He⁺ in a harmonic well and in an electric field of 6: a two-sided bound from Temple's inequality, and the terms that raise the lower bound

An electron moves at distance r from a nucleus of charge 2 fixed at the origin. A harmonic trap centred on the origin has frequency 4 along z and 0 across. An electric field of 6 is parallel to z. E is the ground-state energy. In atomic units
  H = −∇²/2 + V, with V = −2/r + 6z + 8z².
The task is to bound E from both sides, without a basis set. Proved bounds are rounded outwards at each step, starting from unrounded values. The window and the final percentages come from the printed energies, and a number after “at most” is rounded up.

The configurations are |z| ≤ r. The lowest state is unique and has no nodes, so it is a function of r and z. With Δ = ∇²,
  |∇r|² = 1, |∇z|² = 1, ∇r·∇z = z/r, Δr = 2/r, Δz = 0.

Let E₁ be the next level among states of this form, or the start of their continuum if there is none. On these states (H − E)(H − E₁) ≥ 0, as no level lies between. For a trial state with mean ⟨H⟩ < E₁ and variance σ² = ⟨H²⟩ − ⟨H⟩², that gives
  ⟨H⟩ − σ²/(E₁ − ⟨H⟩) ≤ E ≤ ⟨H⟩ (Temple's inequality).
E₁ may be replaced by a proved lower bound that is still above ⟨H⟩, but not by a variational estimate, which is too high. So first bound E₁ from below.

Share the kinetic energy between K = −κ∇²/2 − 2/r and L = −η²∇²/2 + 6z + 8z², with κ + η² = 1.
Take K first. This is hydrogen-like, with levels −2/(κn²), and among all states with this angular momentum about the axis there is one with n = 1 below those with n = 2. So its two lowest levels are at least K₀ = −2/κ and K₁ = −1/(2κ).
Now take L. This is an oscillator with frequencies 0 across the axis and 4η along it, whose potential is lowest at −1.125. Motion across the axis is free, so the spectrum is continuous from its lowest point. So its two lowest levels are at least L₀ = 2η − 1.125 and L₁ = 2η − 1.125.
By Weyl's inequality, E₁ is at least K₁ + L₀ and at least K₀ + L₁. Scan η from 0 to 0.95 in steps of 0.05. Some of the results, including the best, are:
  η | K₁ + L₀ | K₀ + L₁
  0 | −1.63 | −3.13
  0.3 | −1.08 | −2.73
  0.6 | −0.71 | −3.05
  0.9 | −1.96 | −9.86
  0.65 | −0.70 | −3.29
The best is η = 0.65, which proves E₁ ≥ −0.70.

Another way is to use 1/r ≤ 1/ρ, where ρ is the distance from the axis. The motions along and across the axis then separate. Across it, there is a two-dimensional hydrogen-like atom, with levels −2/n², and with this angular momentum the lowest two have n = 1/2 and 3/2, and are −8 and −8/9. Along it, there is an oscillator of frequency 4, whose two lowest levels of this symmetry are 0.875 and 4.875. Exciting one or the other gives at least −0.02 or −3.13, which proves E₁ ≥ −3.13.

The better of these is E₁ ≥ −0.7. Now take ψ = P exp(−S). For any function g,
  H(g exp(−S)) = (Wg + ∇S·∇g − Δg/2) exp(−S), with W = V + ΔS/2 − |∇S|²/2.
The variance is the mean square of Hψ/ψ − ⟨H⟩, the deviation of the local energy. Each round shows how much of it lies in a few regions, but chooses its term by scanning a fixed list of 17 terms for P and 3 for S, with S limited to three terms in all. A constant in a denominator is tried at two values, and the better is used. Terms are ranked by the lower bound that they give, or by ⟨H⟩ if they give none. The best term, one of the next four, the one with the lowest ⟨H⟩ and a few drawn at random are shortlisted and optimized more thoroughly, and the best of them is kept. A large variational calculation, which is no part of the proof, is done first to set the regions and the constants, to measure gains and to judge when to stop.
The tables below are only computed. Those of the shortlists use unrounded values, and leave out near-ties with the best. For each state that is kept, P is optimized again after S is rounded, and ⟨H⟩ and σ² are enclosed by quadrature with rigorous error bounds.

Start with S = 2.8r and P = 1. The local energy is
  W = 0.8/r − 3.92 + 6z + 8z²,
so its mean and variance follow from those of its terms, which are shown rounded:
  term | mean | covariances with the terms so far
  1/r | 2.80000 | 7.840
  z | 0.000000 | 0.000, 0.1276
  z² | 0.127551 | −0.1786, 0.00000, 0.05694
Then ⟨H⟩ ≈ −0.65959 and σ² ≤ 11.0. As ⟨H⟩ is above −0.7, this gives no lower bound yet.

Round 1. Of four regions, which may overlap, those with the most variance are:
  region | probability | share of σ² | mean deviation there
  r < 0.25 | 17% | 32% | 2.3
  r > 1.2 | 4% | 22% | 2.9
  z > 0.2 | 25% | 43% | 2.7
With S = αr, some shortlisted terms for P have these values of ∇S·∇g − Δg/2:
  g = r²z: 3αrz − 5z
  g = z/(1 + r): αz/(r(1 + r)) + 2z/(r(1 + r)²) − αz/(1 + r)² − z/(1 + r)³
With all the parameters optimized again for each shortlisted term:
  term | its coefficient | ⟨H⟩ | σ² | lower bound
  r²z in P | −0.19 | −0.830 | 9.68 | −75.4
  z/(1 + r) in P | −1.5 | −1.375 | 4.05 | −7.38
  z² in S | 1.3 | −0.970 | 3.32 | −13.3
Keep z/(1 + r) in P. Rounded, S = 2.4r and P = 1 − 1.5z/(1 + r).
Then ⟨H⟩ ≈ −1.3692 and σ² ≤ 4.06. Temple's correction is at most 4.06/0.669 ≤ 6.07, which proves −7.44 ≤ E ≤ −1.369.

Round 2. Of four regions, which may overlap, those with the most variance are:
  region | probability | share of σ² | mean deviation there
  r < 0.25 | 11% | 27% | 1.4
  r > 1.2 | 8% | 50% | 1.9
  z < −0.8 | 8% | 41% | 2.6
With S = αr, some shortlisted terms for P have these values of ∇S·∇g − Δg/2:
  g = 1/(1 + r + z): 1/(r(1 + r + z)²) − α/(1 + r + z)² − αz/(r(1 + r + z)²) − 2/(1 + r + z)³ − 2z/(r(1 + r + z)³)
  g = z²: 2αz²/r − 1
  g = z: αz/r
With all the parameters optimized again for each shortlisted term:
  term | its coefficient | ⟨H⟩ | σ² | lower bound
  1/(1 + r + z) in P | −0.53 | −1.426 | 2.51 | −4.88
  z² in S | 0.76 | −1.552 | 1.11 | −2.85
  z² in P | −0.16 | −1.426 | 3.13 | −5.74
  z in P | −0.26 | −1.375 | 3.89 | −7.13
Keep z² in S. Rounded, S = 1.9r + 0.8z² and P = 1 − 1.5z/(1 + r).
Then ⟨H⟩ ≈ −1.5480 and σ² ≤ 1.11. Temple's correction is at most 1.11/0.848 ≤ 1.31, which proves −2.86 ≤ E ≤ −1.548.

Round 3. Of four regions, which may overlap, those with the most variance are:
  region | probability | share of σ² | mean deviation there
  r < 0.25 | 9% | 31% | −0.1
  r > 1.2 | 10% | 25% | 0.4
  z > 0.2 | 11% | 44% | 0.7
With S = αr + βz², some shortlisted terms for P have these values of ∇S·∇g − Δg/2:
  g = rz: −2z/r + 2αz + 2βrz + 2βz³/r
  g = r²: −3 + 2αr + 4βz²
  g = rz²: −r − 3z²/r + 3αz² + 4βrz² + 2βz⁴/r
  g = z⁴: −6z² + 4αz⁴/r + 8βz⁴
With all the parameters optimized again for each shortlisted term:
  term | its coefficient | ⟨H⟩ | σ² | lower bound
  rz in P | −0.34 | −1.5767 | 0.545 | −2.199
  r² in P | −0.13 | −1.5670 | 0.799 | −2.489
  rz² in P | −0.099 | −1.5519 | 0.992 | −2.72
  1/(1 + r + z) in P | −4.8 | −1.5883 | 0.484 | −2.133
  z in S | 1.4 | −1.6205 | 0.160 | −1.795
  z⁴ in P | −0.053 | −1.5521 | 1.06 | −2.80
Keep z in S. Rounded, S = 1.96r + 1.2z² + 1.4z and P = 1 + 0.5z/(1 + r).
Then ⟨H⟩ ≈ −1.6198 and σ² ≤ 0.162. Temple's correction is at most 0.162/0.919 ≤ 0.177, which proves −1.797 ≤ E ≤ −1.619.

Round 4. Of four regions, which may overlap, those with the most variance are:
  region | probability | share of σ² | mean deviation there
  r > 1.2 | 11% | 28% | 0.27
  z < −0.8 | 5% | 22% | 0.30
  z > 0.2 | 9% | 27% | −0.15
With S = αr + βz² + γz, some shortlisted terms for P have these values of ∇S·∇g − Δg/2:
  g = r²z²: −r² − 7z² + 4αrz² + 2γr²z + 2γz³ + 4βr²z² + 4βz⁴
  g = r: −1/r + α + γz/r + 2βz²/r
  g = z²: −1 + 2αz²/r + 2γz + 4βz²
With all the parameters optimized again for each shortlisted term:
  term | its coefficient | ⟨H⟩ | σ² | lower bound
  r²z² in P | −0.037 | −1.6263 | 0.105 | −1.739
  1/(0.5 + r − z) in P | 0.090 | −1.6126 | 0.134 | −1.759
  r in P | −0.24 | −1.6266 | 0.119 | −1.755
  1/(0.2 + r + z) in P | no gain (meaning under about 1% of what is left to gain)
  z² in P | 0.92 | −1.6277 | 0.0776 | −1.711
Keep z² in P. Rounded, S = 1.99r + 1.9z² + 1.4z and P = 1 + 0.5z/(1 + r) + 0.9z².
Then ⟨H⟩ ≈ −1.62755 and σ² ≤ 0.0791. Temple's correction is at most 0.0791/0.927 ≤ 0.0854, which proves −1.7130 ≤ E ≤ −1.6275.

Round 5. Of four regions, which may overlap, those with the most variance are:
  region | probability | share of σ² | mean deviation there
  r < 0.25 | 8% | 15% | 0.03
  r > 1.2 | 11% | 31% | 0.19
  z > 0.2 | 8% | 50% | −0.08
With S = αr + βz² + γz, some shortlisted terms for P have these values of ∇S·∇g − Δg/2:
  g = rz²: −r − 3z²/r + 3αz² + 2γrz + γz³/r + 4βrz² + 2βz⁴/r
  g = 1/(1 + r): 1/(r(1 + r)²) − α/(1 + r)² − γz/(r(1 + r)²) − 2βz²/(r(1 + r)²) − 1/(1 + r)³
  g = r³: −6r + 3αr² + 3γrz + 6βrz²
With all the parameters optimized again for each shortlisted term:
  term | its coefficient | ⟨H⟩ | σ² | lower bound
  rz² in P | −0.37 | −1.63134 | 0.0340 | −1.6678
  r²z² in P | −0.12 | −1.63029 | 0.0525 | −1.6868
  1/(1 + r) in P | −0.18 | −1.63007 | 0.0620 | −1.6967
  r in P | 0.50 | −1.63126 | 0.0302 | −1.6637
  z/(0.3 + r) in P | 0.15 | −1.62862 | 0.0637 | −1.6972
  r³ in P | no gain
Keep r in P, although rz² in P gives a lower ⟨H⟩. Rounded, S = 2.46r + 1.67z² + 1.34z and P = 1 + 0.56z/(1 + r) + z² + 0.5r.
Then ⟨H⟩ ≈ −1.63128 and σ² ≤ 0.0305. Temple's correction is at most 0.0305/0.931 ≤ 0.0328, which proves −1.6641 ≤ E ≤ −1.6312.

Round 6. Of four regions, which may overlap, those with the most variance are:
  region | probability | share of σ² | mean deviation there
  r < 0.25 | 9% | 9% | 0.03
  r > 1.2 | 9% | 26% | −0.09
  z > 0.2 | 9% | 42% | 0.02
With S = αr + βz² + γz, some shortlisted terms for P have these values of ∇S·∇g − Δg/2:
  g = rz: −2z/r + 2αz + γr + γz²/r + 2βrz + 2βz³/r
  g = z³/r: −3z/r + 3z³/r³ + 2αz³/r² + 3γz²/r − γz⁴/r³ + 6βz³/r − 2βz⁵/r³
  g = z³: −3z + 3αz³/r + 3γz² + 6βz³
With all the parameters optimized again for each shortlisted term:
  term | its coefficient | ⟨H⟩ | σ² | lower bound
  1/(1 + r) in P | 0.48 | −1.63154 | 0.0230 | −1.6562
  rz in P | −0.86 | −1.63246 | 0.0133 | −1.6467
  z³/r in P | 0.16 | −1.63172 | 0.0235 | −1.6569
  z³ in P | 0.20 | −1.63183 | 0.0253 | −1.6590
Keep rz in P. Rounded, S = 2.45r + 1.4z² + 0.7z and P = 1 − 0.05z/(1 + r) + 0.7z² + 0.48r − 0.85rz.
Then ⟨H⟩ ≈ −1.63250 and σ² ≤ 0.0135. Temple's correction is at most 0.0135/0.932 ≤ 0.0145, which proves −1.6470 ≤ E ≤ −1.6324.

Round 7. Of four regions, which may overlap, those with the most variance are:
  region | probability | share of σ² | mean deviation there
  r > 1.2 | 9% | 37% | −0.02
  z < −0.8 | 5% | 26% | −0.05
  z > 0.2 | 8% | 16% | −0.03
With S = αr + βz² + γz, some shortlisted terms for P have these values of ∇S·∇g − Δg/2:
  g = r²: −3 + 2αr + 2γz + 4βz²
With all the parameters optimized again for each shortlisted term:
  term | its coefficient | ⟨H⟩ | σ² | lower bound
  r² in P | 0.15 | −1.63333 | 0.00728 | −1.6411
  1/(1 + r + z) in P | 0.33 | −1.63314 | 0.00681 | −1.6404
  z³ in P | −0.20 | −1.63287 | 0.00889 | −1.6424
  1/(2 + r − z) in P | 5.6 | −1.63315 | 0.00791 | −1.6416
  rz² in P | −0.46 | −1.63367 | 0.00360 | −1.6375
Keep rz² in P. Rounded, S = 2.32r + 1.35z² + z and P = 1 + 0.23z/(1 + r) + 0.76z² + 0.33r − 0.44rz − 0.45rz².
Then ⟨H⟩ ≈ −1.633668 and σ² ≤ 0.00367. Temple's correction is at most 0.00367/0.933 ≤ 0.00394, which proves −1.63761 ≤ E ≤ −1.63366.

Round 8. Of four regions, which may overlap, those with the most variance are:
  region | probability | share of σ² | mean deviation there
  r > 1.2 | 9% | 33% | −0.01
  z < −0.8 | 5% | 18% | −0.01
  z > 0.2 | 8% | 51% | 0.01
With S = αr + βz² + γz, some shortlisted terms for P have these values of ∇S·∇g − Δg/2:
  g = z: αz/r + γ + 2βz
  g = r²z: −5z + 3αrz + γr² + 2γz² + 2βr²z + 4βz³
With all the parameters optimized again for each shortlisted term:
  term | its coefficient | ⟨H⟩ | σ² | lower bound
  r² in P | 0.054 | −1.633728 | 0.00300 | −1.63694
  z³/r in P | 0.062 | −1.633716 | 0.00240 | −1.63629
  z in P | −0.25 | −1.633735 | 0.00317 | −1.63713
  z³ in P | 0.065 | −1.633683 | 0.00284 | −1.63673
  z/(0.3 + r) in P | no gain
  r²z in P | 0.14 | −1.633796 | 0.00210 | −1.63604
Keep r²z in P. Rounded, S = 2.26r + 1.3z² + 0.83z and P = 1 + 0.07z/(1 + r) + 0.68z² + 0.26r − 0.7rz − 0.39rz² + 0.13r²z.
Then ⟨H⟩ ≈ −1.633797 and σ² ≤ 0.00215. Temple's correction is at most 0.00215/0.933 ≤ 0.00231, which proves −1.63611 ≤ E ≤ −1.63379.
Only eight rounds were planned, so stop here.

The window is 0.0023 wide. The large variational calculation gives E ≈ −1.63391 and E₁ ≤ 0.32 (computed). So 95% of the window lies below E, and a better bound on E₁ could cut Temple's correction by at most 53%.